# Selected configuration interaction with a rigorous bound on everything left out: 5 electrons in 5 orbitals of HOCH₂···H···AlH₂ with H1 1.10 Å from C and 2.84 Å from Al

The reacting complex HOCH₂···H···AlH₂, with H1 1.10 Å from C and 2.84 Å from Al, in a straight line. We keep 5 electrons in 5 localized ROHF/cc-pVDZ orbitals of the doublet, and freeze the other 28. Filled in the mean field: 1 = σ(H1–C), 2 = p(O). Half filled: 3 = sp(Al). Empty: 4 = p(Al), 5 = σ*(H1–C). The exchange integrals (pq|pq) listed below are rounded up, to keep the repulsion positive.

H = Σ h_pq E_pq + ½ Σ (pq|rs) (E_pq E_rs − δ_qr E_ps), where E_pq = a†_p↑ a_q↑ + a†_p↓ a_q↓. It is defined by these rounded integrals, in millihartree, with h_pq = h_qp and (pq|rs) = (qp|rs) = (rs|pq). Any others are zero.
h11 = −2152, h22 = −1957, h33 = −1015, h44 = −752, h55 = −1252, h12 = 52, h13 = 66, h14 = −1, h15 = 33, h23 = 9, h24 = −1, h25 = 2, h34 = 3, h35 = −125, h45 = 1
(11|11) = 697, (11|22) = 283, (11|33) = 225, (11|44) = 157, (11|55) = 631, (22|22) = 759, (22|33) = 139, (22|44) = 111, (22|55) = 290, (33|33) = 369, (33|44) = 287, (33|55) = 229, (44|44) = 312, (44|55) = 161, (55|55) = 623
(12|12) = 3, (13|13) = 11, (14|14) = 1, (15|15) = 153, (23|23) = 1, (24|24) = 1, (25|25) = 8, (34|34) = 33, (35|35) = 12, (45|45) = 2
(11|12) = 10, (11|13) = −49, (11|14) = 1, (11|15) = 11, (11|25) = 24, (11|34) = −1, (11|35) = 47, (22|12) = −8, (22|13) = −17, (22|15) = −39, (22|23) = −15, (22|24) = 1, (22|25) = −45, (22|34) = −1, (22|35) = 25, (33|12) = 4, (33|13) = 18, (33|15) = 32, (33|23) = 6, (33|25) = 6, (33|35) = −21, (44|12) = 2, (44|13) = 12, (44|15) = 18, (44|23) = 4, (44|25) = 3, (44|34) = −1, (44|35) = −22, (55|12) = 8, (55|13) = −39, (55|14) = 1, (55|15) = 13, (55|23) = 1, (55|25) = 23, (55|34) = −1, (55|35) = 47
(12|15) = 11, (13|15) = 19, (13|23) = 1, (13|25) = −1, (13|35) = −7, (14|34) = 2, (15|23) = 1, (15|25) = 6, (15|35) = −14, (23|25) = 2, (23|35) = −1, (25|35) = 1, (34|45) = −6

Proved bounds are rounded outwards, and the gaps between them come from the printed numbers. Means, estimates and other approximate numbers below are rounded one at a time, so a list of them can miss its exact total in the last digit, and one that shows as zero may just be small.

Let E be the lowest energy of 5 electrons with total spin 1/2. Diagonalizing H among a few configurations gives an upper bound, and second-order perturbation theory estimates what the others add. The aim is to turn that estimate into a lower bound, without using any matrix element between two of the others. Write n1 = E_11, T12 = E_12 + E_21 and so on.

## A cheap bound that depends only on the occupations

Let δn = n − (2, 2, 1, 0, 0), and let X_pq be δn_p for p = q and T_pq for p < q. Let W = ½ Σ (pq|rs) X_pq X_rs, summed over p ≤ q and r ≤ s. Then H − W is a one-electron operator, which is h plus the mean field's Hartree potential, less its Hartree energy and the self-interaction ½ Σ (pr|rq) E_pq:
H − W = −6126.5 − 399.5 δn1 − 120 δn2 − 131 δn3 − 103.5 δn4 + 420 δn5 + 55.5 T12 − 26.5 T13 + 0.5 T14 + 0.5 T15 − 11 T23 + 0.5 T24 − 28 T25 − 0.5 T34 − 22.5 T35 + T45
Completing the square on each T in W leaves a screened repulsion between the δn alone. Rounded, with its diagonal lowered until an exact Cholesky factorization shows that W − W′ is a sum of squares, it is
W′ = 159 δn1² + 148.5 δn2² + 151 δn3² + 130.5 δn4² + 154 δn5² + 247 δn1 δn2 + 300 δn1 δn3 + 232 δn1 δn4 + 293 δn1 δn5 + 258 δn2 δn3 + 206 δn2 δn4 + 253 δn2 δn5 + 235 δn3 δn4 + 296 δn3 δn5 + 237 δn4 δn5
Squaring a_p ± a_q and its adjoint shows that ±T_pq is at most n_p + n_q, at most 4 − n_p − n_q, and so at most 2. Bound each T in H − W by the first of these if the mean field puts fewer than two electrons in p and q, by the second if it puts more, and otherwise by 2. Then H ≥ M, where
M = −6246 − 317.5 δn1 − 53.5 δn2 − 116.5 δn3 − 105 δn4 + 396.5 δn5 + W′

From here on, write the occupations in a row, and measure energies from that of the mean-field determinant 22100, which is −5935. M is −311 there, so it is a poor bound by itself. But it is positive for most occupations, and only ten of the 51 ways to occupy the orbitals with this spin have M ≤ 0:
22100: −311, 22010: −253, 21200: −332.5, 21110: −289.5, 21020: −153.5, 20210: −243, 20120: −122, 12200: −100, 12110: −41, 11210: −86.5

## Completing the square on the coupling

Let P project on some chosen occupations, with all their spin couplings, and Q on the rest. Take an energy L below the M of all the rest, and let D = Q (M − L) Q and C = Q H P. Then
H − L = (D + C)† D⁻¹ (D + C) + Q (H − M) Q + [P (H − L) P − C† D⁻¹ C].
The first two terms are nonnegative, so E ≥ L whenever the small matrix in brackets is. That matrix is second-order perturbation theory, with M in its denominators in place of the true energies. In each round below, the matrix in brackets was checked to be positive in exact arithmetic, and the upper bound, which is the lowest eigenvalue of PHP rounded up, was checked too. We stop if the two bounds differ by less than 1 millihartree plus 12% of the upper bound's size. Start with P as the occupations just listed.

## Round 1

P has 13 states. The upper bound is 0.0, and the highest L that works is −20.5. The lowest eigenvector x of the matrix in brackets has its main weights of about 1.00 on 22100.
For the main occupations outside P, the table shows the length v of the part of Hx that has them, the mean energy H̄ of that part, and how much it lowers the energy of x in perturbation theory and in the bound. The table has up to ten of them, those for which its last column is largest.

| occupations | v | H̄ | M | v²/(H̄ − L) | v²/(M − L) |
| --- | --- | --- | --- | --- | --- |
| 22001 | 2.0 | 728 | 211 | 0.0 | 0.0 |
| 20201 | 2.1 | 1848 | 249 | 0.0 | 0.0 |
| 20102 | 8.0 | 2535 | 787 | 0.0 | 0.1 |
| 12101 | 8.9 | 732 | 423 | 0.1 | 0.2 |
| 12020 | 2.1 | 754 | 111 | 0.0 | 0.0 |
| 12002 | 14.0 | 1563 | 964 | 0.1 | 0.2 |
| 11201 | 2.7 | 1368 | 391.5 | 0.0 | 0.0 |
| 11102 | 8.5 | 1701 | 931.5 | 0.0 | 0.1 |
| 02201 | 19.0 | 1439 | 655 | 0.2 | 0.5 |
| 02102 | 153.0 | 1751 | 1197 | 13.2 | 19.2 |

Summed over everything outside P, with unrounded values, the energy of x is lowered by about 13.8 in perturbation theory and by 20.4 in the bound.
In the table, the difference is largest for 02102, so move that into P.

## Round 2

P has 14 states. The upper bound is −13.2, and the highest L that works is −15.1. The lowest eigenvector x of the matrix in brackets has its main weights of about 0.99 on 22100.

Summed over everything outside P, with unrounded values, the energy of x is lowered by about 0.9 in perturbation theory and by 1.8 in the bound.
The two bounds are now close, so stop here.

## Result

So −5950.1 ≤ E ≤ −5948.2 is proved for this Hamiltonian. The window is 1.9 millihartree wide, against the 13.2 by which the upper bound lies below the mean-field determinant. Diagonalizing in floating point gives E ≈ −5949.1, which isn't part of the proof.

# The same method for 5 electrons in 5 orbitals of HOCH₂···H···AlH₂ with H1 1.21 Å from C and 1.95 Å from Al

The reacting complex HOCH₂···H···AlH₂, with H1 1.21 Å from C and 1.95 Å from Al, in a straight line. We keep 5 electrons in 5 localized ROHF/cc-pVDZ orbitals of the doublet, and freeze the other 28. Filled in the mean field: 1 = σ(H1–C), 2 = p(O). Half filled: 3 = sp(C) − sp(Al). Empty: 4 = p(Al), 5 = σ*(H1–C). The exchange integrals (pq|pq) listed below are rounded up, to keep the repulsion positive.

H = Σ h_pq E_pq + ½ Σ (pq|rs) (E_pq E_rs − δ_qr E_ps), where E_pq = a†_p↑ a_q↑ + a†_p↓ a_q↓. It is defined by these rounded integrals, in millihartree, with h_pq = h_qp and (pq|rs) = (qp|rs) = (rs|pq). Any others are zero.
h11 = −2131, h22 = −1981, h33 = −1243, h44 = −880, h55 = −1250, h12 = 54, h13 = −139, h14 = −8, h15 = −50, h23 = −14, h24 = −2, h25 = −9, h34 = −13, h35 = 226, h45 = 8
(11|11) = 628, (11|22) = 270, (11|33) = 339, (11|44) = 209, (11|55) = 581, (22|22) = 751, (22|33) = 188, (22|44) = 132, (22|55) = 275, (33|33) = 336, (33|44) = 275, (33|55) = 329, (44|44) = 313, (44|55) = 213, (55|55) = 579
(12|12) = 3, (13|13) = 59, (14|14) = 4, (15|15) = 140, (23|23) = 5, (24|24) = 1, (25|25) = 9, (34|34) = 33, (35|35) = 49, (45|45) = 7
(11|12) = 6, (11|13) = 78, (11|14) = 5, (11|15) = 63, (11|23) = −10, (11|25) = 28, (11|34) = 5, (11|35) = −81, (11|45) = 1, (22|12) = −10, (22|13) = 40, (22|14) = 2, (22|15) = −29, (22|23) = 41, (22|24) = 2, (22|25) = −43, (22|34) = 2, (22|35) = −54, (22|45) = −1, (33|12) = 6, (33|13) = −19, (33|14) = 1, (33|15) = 24, (33|23) = −13, (33|24) = −1, (33|25) = 9, (33|34) = −1, (33|35) = 5, (44|12) = 5, (44|13) = −34, (44|14) = −2, (44|15) = 19, (44|23) = −10, (44|24) = −1, (44|25) = 3, (44|34) = 2, (44|35) = 37, (44|45) = 1, (55|12) = 6, (55|13) = 65, (55|14) = 5, (55|15) = 63, (55|23) = −9, (55|25) = 27, (55|34) = 4, (55|35) = −79, (55|45) = 1
(12|13) = −6, (12|15) = 14, (12|23) = −1, (12|35) = 4, (13|14) = 2, (13|15) = −39, (13|23) = 3, (13|25) = 4, (13|34) = 1, (13|35) = −42, (13|45) = −1, (14|24) = 1, (14|34) = −9, (14|35) = −1, (14|45) = −3, (15|23) = −3, (15|25) = 6, (15|34) = 1, (15|35) = 29, (15|45) = 3, (23|25) = −5, (23|35) = −2, (24|34) = −2, (24|45) = −1, (25|35) = −5, (34|35) = −2, (34|45) = 13

Let E be the lowest energy of 5 electrons with total spin 1/2.

## A cheap bound that depends only on the occupations

Let δn = n − (2, 2, 1, 0, 0), and let X_pq be δn_p for p = q and T_pq for p < q. Let W = ½ Σ (pq|rs) X_pq X_rs, summed over p ≤ q and r ≤ s. Then H − W is a one-electron operator, which is h plus the mean field's Hartree potential, less its Hartree energy and the self-interaction ½ Σ (pr|rq) E_pq:
H − W = −6251 − 413 δn1 − 135.5 δn2 − 94 δn3 − 102 δn4 + 399 δn5 + 49 T12 + 39 T13 + 3.5 T14 + 1.5 T15 + 27.5 T23 + 0.5 T24 − 27.5 T25 − 1.5 T34 + 13.5 T35 + 8 T45
Completing the square on each T in W leaves a screened repulsion between the δn alone. Rounded, with its diagonal lowered until an exact Cholesky factorization shows that W − W′ is a sum of squares, it is
W′ = 166.5 δn1² + 161.5 δn2² + 142 δn3² + 133.5 δn4² + 158.5 δn5² + 281 δn1 δn2 + 303 δn1 δn3 + 251 δn1 δn4 + 307 δn1 δn5 + 273 δn2 δn3 + 237 δn2 δn4 + 276 δn2 δn5 + 246 δn3 δn4 + 292 δn3 δn5 + 256 δn4 δn5
Squaring a_p ± a_q and its adjoint shows that ±T_pq is at most n_p + n_q, at most 4 − n_p − n_q, and so at most 2. Bound each T in H − W by the first of these if the mean field puts fewer than two electrons in p and q, by the second if it puts more, and otherwise by 2. Then H ≥ M, where
M = −6398.5 − 325 δn1 − 59 δn2 − 42.5 δn3 − 111.5 δn4 + 377.5 δn5 + W′

From here on, write the occupations in a row, and measure energies from that of the mean-field determinant 22100, which is −6024. M is −374.5 there, so it is a poor bound by itself. But it is positive for most occupations, and only twelve of the 51 ways to occupy the orbitals with this spin have M ≤ 0:
22100: −374.5, 22010: −414, 21200: −327.5, 21110: −369, 21020: −351.5, 20210: −263, 20120: −247.5, 12200: −86.5, 12110: −112, 12020: −78.5, 11210: −78, 11120: −46.5

## Completing the square on the coupling

In each round below, the matrix in brackets was checked to be positive in exact arithmetic, and the upper bound, which is the lowest eigenvalue of PHP rounded up, was checked too. Start with P as the occupations just listed.

## Round 1

P has 16 states. The upper bound is −0.1, and the highest L that works is −28.8. The lowest eigenvector x of the matrix in brackets has its main weights of about 1.00 on 22100.

| occupations | v | H̄ | M | v²/(H̄ − L) | v²/(M − L) |
| --- | --- | --- | --- | --- | --- |
| 21101 | 3.3 | 914 | 106 | 0.0 | 0.1 |
| 20201 | 5.8 | 1859 | 219 | 0.0 | 0.1 |
| 20102 | 9.1 | 2498 | 674.5 | 0.0 | 0.1 |
| 12101 | 53.9 | 801 | 346 | 3.5 | 7.8 |
| 12002 | 27.8 | 1402 | 795.5 | 0.5 | 0.9 |
| 11201 | 10.0 | 1296 | 387 | 0.1 | 0.2 |
| 11102 | 8.3 | 1681 | 841.5 | 0.0 | 0.1 |
| 02201 | 38.3 | 1305 | 649 | 1.1 | 2.2 |
| 02120 | 6.1 | 1537 | 248.5 | 0.0 | 0.1 |
| 02102 | 139.1 | 1711 | 1102.5 | 11.1 | 17.1 |

Summed over everything outside P, with unrounded values, the energy of x is lowered by about 16.5 in perturbation theory and by 28.9 in the bound.
In the table, the difference is largest for 12101 and 02102, so move those into P.

## Round 2

P has 19 states. The upper bound is −15.3, and the highest L that works is −20.3. The lowest eigenvector x of the matrix in brackets has its main weights of about 0.98 on 22100.

| occupations | v | H̄ | M | v²/(H̄ − L) | v²/(M − L) |
| --- | --- | --- | --- | --- | --- |
| 22001 | 6.3 | 566 | 54 | 0.1 | 0.5 |
| 21101 | 8.5 | 896 | 106 | 0.1 | 0.6 |
| 21002 | 5.5 | 1610 | 556.5 | 0.0 | 0.1 |
| 20201 | 6.2 | 1859 | 219 | 0.0 | 0.2 |
| 20102 | 8.8 | 2498 | 674.5 | 0.0 | 0.1 |
| 12002 | 27.9 | 1402 | 795.5 | 0.5 | 1.0 |
| 11201 | 9.9 | 1312 | 387 | 0.1 | 0.2 |
| 11102 | 14.7 | 1677 | 841.5 | 0.1 | 0.3 |
| 02201 | 38.1 | 1305 | 649 | 1.1 | 2.2 |
| 02120 | 5.5 | 1537 | 248.5 | 0.0 | 0.1 |

Summed over everything outside P, with unrounded values, the energy of x is lowered by about 2.1 in perturbation theory and by 5.2 in the bound.
In the table, the difference is largest for 22001, 21101, 12002 and 02201, so move those into P.

## Round 3

P has 24 states. The upper bound is −17.2, and the highest L that works is −18.1. The lowest eigenvector x of the matrix in brackets has its main weights of about 0.99 on 22100.

Summed over everything outside P, with unrounded values, the energy of x is lowered by about 0.3 in perturbation theory and by 0.9 in the bound.
The two bounds are now close, so stop here.

## Result

So −6042.1 ≤ E ≤ −6041.2 is proved for this Hamiltonian. The window is 0.9 millihartree wide, against the 17.2 by which the upper bound lies below the mean-field determinant. Diagonalizing in floating point gives E ≈ −6041.5, which isn't part of the proof.

# The same method for 6 electrons in 6 orbitals of triplet cyanonitrene

Triplet cyanonitrene (CN₂, SMILES N#C[N], with its heavy atoms numbered from the left). It lies along z. Bond lengths in Å: N1–C, C–N3 1.21. We keep 6 electrons in 6 localized ROHF/6-31G* orbitals of the triplet, and freeze the other 14. Filled in the mean field: 1 = sp(N1), 2 = πy(N1–C–N3). Half filled: 3 = px(N1) − px(N3), 4 = py(N1) − py(N3). Empty: 5 = πy*(N1–C–N3), 6 = outer sp(N1). Outer orbitals lie beyond the valence shells. The exchange integrals (pq|pq) listed below are rounded up, to keep the repulsion positive.

H = Σ h_pq E_pq + ½ Σ (pq|rs) (E_pq E_rs − δ_qr E_ps), where E_pq = a†_p↑ a_q↑ + a†_p↓ a_q↓. It is defined by these rounded integrals, in millihartree, with h_pq = h_qp and (pq|rs) = (qp|rs) = (rs|pq). Any others are zero.
h11 = −2966, h22 = −2462, h33 = −2427, h44 = −2345, h55 = −2032, h66 = −1466, h16 = 432, h24 = −298, h25 = −71, h45 = −289
(11|11) = 771, (11|22) = 359, (11|33) = 411, (11|44) = 411, (11|55) = 391, (11|66) = 614, (22|22) = 452, (22|33) = 391, (22|44) = 415, (22|55) = 468, (22|66) = 306, (33|33) = 451, (33|44) = 416, (33|55) = 409, (33|66) = 343, (44|44) = 451, (44|55) = 434, (44|66) = 344, (55|55) = 503, (55|66) = 329, (66|66) = 542
(12|12) = 21, (13|13) = 45, (14|14) = 45, (15|15) = 36, (16|16) = 127, (23|23) = 11, (24|24) = 142, (25|25) = 102, (26|26) = 7, (34|34) = 18, (35|35) = 10, (36|36) = 12, (45|45) = 123, (46|46) = 13, (56|56) = 11
(11|16) = −181, (11|24) = 164, (11|25) = 60, (11|45) = 164, (22|16) = −55, (22|25) = −39, (33|16) = −77, (33|25) = 33, (44|16) = −79, (44|25) = 46, (55|16) = −69, (55|25) = −39, (66|16) = −109, (66|24) = 125, (66|25) = 43, (66|45) = 124
(12|14) = 29, (12|15) = 24, (12|26) = −5, (12|46) = −7, (12|56) = −9, (13|36) = −6, (14|15) = 38, (14|26) = −7, (14|46) = −11, (14|56) = −13, (15|26) = −8, (15|46) = −10, (15|56) = −11, (16|24) = −49, (16|25) = −30, (16|45) = −54, (23|35) = 8, (24|45) = 123, (26|46) = 8, (26|56) = 7, (46|56) = 11

Let E be the lowest energy of 6 electrons with total spin 1.

## A cheap bound that depends only on the occupations

Let δn = n − (2, 2, 1, 1, 0, 0), and let X_pq be δn_p for p = q and T_pq for p < q. Let W = ½ Σ (pq|rs) X_pq X_rs, summed over p ≤ q and r ≤ s. Then H − W is a one-electron operator, which is h plus the mean field's Hartree potential, less its Hartree energy and the self-interaction ½ Σ (pr|rq) E_pq:
H − W = −10072.5 − 406.5 δn1 − 401.5 δn2 − 229.5 δn3 − 222 δn4 + 136.5 δn5 + 705 δn6 − 34.5 T16 + 11.5 T24 + 8 T25 + 14.5 T45
Completing the square on each T in W leaves a screened repulsion between the δn alone. Rounded, with its diagonal lowered until an exact Cholesky factorization shows that W − W′ is a sum of squares, it is
W′ = 212.5 δn1² + 194 δn2² + 195 δn3² + 191 δn4² + 208.5 δn5² + 189 δn6² + 317 δn1 δn2 + 326 δn1 δn3 + 320 δn1 δn4 + 335 δn1 δn5 + 382 δn1 δn6 + 356 δn2 δn3 + 386 δn2 δn4 + 396 δn2 δn5 + 292 δn2 δn6 + 354 δn3 δn4 + 363 δn3 δn5 + 299 δn3 δn6 + 395 δn4 δn5 + 295 δn4 δn6 + 309 δn5 δn6
Squaring a_p ± a_q and its adjoint shows that ±T_pq is at most n_p + n_q, at most 4 − n_p − n_q, and so at most 2. Bound each T in H − W by the first of these if the mean field puts fewer than two electrons in p and q, by the second if it puts more, and otherwise by 2. Then H ≥ M, where
M = −10183.5 − 406.5 δn1 − 390 δn2 − 229.5 δn3 − 225 δn4 + 122 δn5 + 705 δn6 + W′

From here on, write the occupations in a row, and measure energies from that of the mean-field determinant 221100, which is −9600. M is −583.5 there, so it is a poor bound by itself. But it is positive for most occupations, and only eleven of the 121 ways to occupy the orbitals with this spin have M ≤ 0:
221100: −583.5, 221010: −232, 220110: −191.5, 212100: −390, 212010: −39.5, 211200: −419.5, 211110: −65, 210210: −26.5, 122100: −325, 121200: −318.5, 112200: −166

## Completing the square on the coupling

In each round below, the matrix in brackets was checked to be positive in exact arithmetic, and the upper bound, which is the lowest eigenvalue of PHP rounded up, was checked too. Start with P as the occupations just listed.

## Round 1

P has 13 states. The upper bound is −32.2, and the highest L that works is −108.4. The lowest eigenvector x of the matrix in brackets has its main weights of about 1.00 on 121200.
So L is now limited by a state that is unlike the mean field. What lowers it most is its coupling to 121110, whose M is 139.4 above L.

| occupations | v | H̄ | M | v²/(H̄ − L) | v²/(M − L) |
| --- | --- | --- | --- | --- | --- |
| 221001 | 11.0 | 1053 | 431.5 | 0.1 | 0.2 |
| 211101 | 9.9 | 1411 | 602.5 | 0.1 | 0.1 |
| 121110 | 208.9 | 841 | 31 | 46.0 | 313.1 |
| 121020 | 123.0 | 1230 | 389.5 | 11.3 | 30.4 |
| 121002 | 13.0 | 2164 | 1583.5 | 0.1 | 0.1 |
| 111210 | 96.7 | 919 | 191 | 9.1 | 31.2 |
| 101220 | 102.0 | 1408 | 713.5 | 6.9 | 12.7 |
| 021201 | 109.0 | 1568 | 830.5 | 7.1 | 12.7 |
| 021111 | 70.4 | 2108 | 1179 | 2.2 | 3.8 |
| 011211 | 38.1 | 2202 | 1339 | 0.6 | 1.0 |

Summed over everything outside P, with unrounded values, the energy of x is lowered by about 83.5 in perturbation theory and by 405.4 in the bound.
In the table, the difference is largest for 121110, so move that into P.

## Round 2

P has 16 states. The upper bound is −32.2, and the highest L that works is −102.1. The lowest eigenvector x of the matrix in brackets has its main weights of about 0.84 on 122100 and 0.16 on 112200.
So L is now limited by a state that is unlike the mean field. What lowers it most is its coupling to 122010, whose M is 122.6 above L.

| occupations | v | H̄ | M | v²/(H̄ − L) | v²/(M − L) |
| --- | --- | --- | --- | --- | --- |
| 122010 | 198.5 | 740 | 20.5 | 46.8 | 321.4 |
| 120120 | 9.2 | 1166 | 468 | 0.1 | 0.1 |
| 120102 | 11.0 | 2164 | 1590 | 0.1 | 0.1 |
| 112110 | 220.9 | 1005 | 182.5 | 44.1 | 171.5 |
| 112020 | 49.1 | 1290 | 540 | 1.7 | 3.8 |
| 102120 | 93.5 | 1389 | 703 | 5.9 | 10.9 |
| 022101 | 121.3 | 1568 | 822 | 8.8 | 15.9 |
| 022011 | 40.3 | 2008 | 1166.5 | 0.8 | 1.3 |
| 012201 | 79.6 | 1765 | 981 | 3.4 | 5.9 |
| 012111 | 27.6 | 2247 | 1328.5 | 0.3 | 0.5 |

Summed over everything outside P, with unrounded values, the energy of x is lowered by about 112.0 in perturbation theory and by 531.7 in the bound.
In the table, the difference is largest for 122010 and 112110, so move those into P.

## Round 3

P has 20 states. The upper bound is −32.2, and the highest L that works is −85.5. The lowest eigenvector x of the matrix in brackets has its main weights of about 0.95 on 221100 and 0.05 on 211110.

| occupations | v | H̄ | M | v²/(H̄ − L) | v²/(M − L) |
| --- | --- | --- | --- | --- | --- |
| 201120 | 134.7 | 1103 | 466.5 | 15.3 | 32.9 |
| 121101 | 18.3 | 1072 | 547.5 | 0.3 | 0.5 |
| 121011 | 51.5 | 1679 | 898 | 1.5 | 2.7 |
| 111201 | 45.3 | 1489 | 711.5 | 1.3 | 2.6 |
| 111111 | 55.6 | 1880 | 1065 | 1.6 | 2.7 |
| 111021 | 20.8 | 2251 | 1427.5 | 0.2 | 0.3 |
| 021210 | 29.6 | 1369 | 461 | 0.6 | 1.6 |
| 021120 | 36.3 | 1873 | 817.5 | 0.7 | 1.5 |
| 021102 | 123.5 | 2382 | 1717.5 | 6.2 | 8.5 |
| 011112 | 29.3 | 3076 | 2234 | 0.3 | 0.4 |

Summed over everything outside P, with unrounded values, the energy of x is lowered by about 28.1 in perturbation theory and by 54.1 in the bound.
In the table, the difference is largest for 201120, so move that into P.

## Round 4

P has 21 states. The upper bound is −47.5, and the highest L that works is −67.9. The lowest eigenvector x of the matrix in brackets has its main weights of about 0.94 on 221100 and 0.04 on 211110.

Summed over everything outside P, with unrounded values, the energy of x is lowered by about 12.6 in perturbation theory and by 21.1 in the bound.
More rounds would narrow the window further, at the cost of a larger matrix. But we allow only four rounds, or five if the fourth is limited by a state that is unlike the mean field.

## Result

So −9667.9 ≤ E ≤ −9647.5 is proved for this Hamiltonian. The window is 20.4 millihartree wide, against the 47.5 by which the upper bound lies below the mean-field determinant. Diagonalizing in floating point gives E ≈ −9660.0, which isn't part of the proof.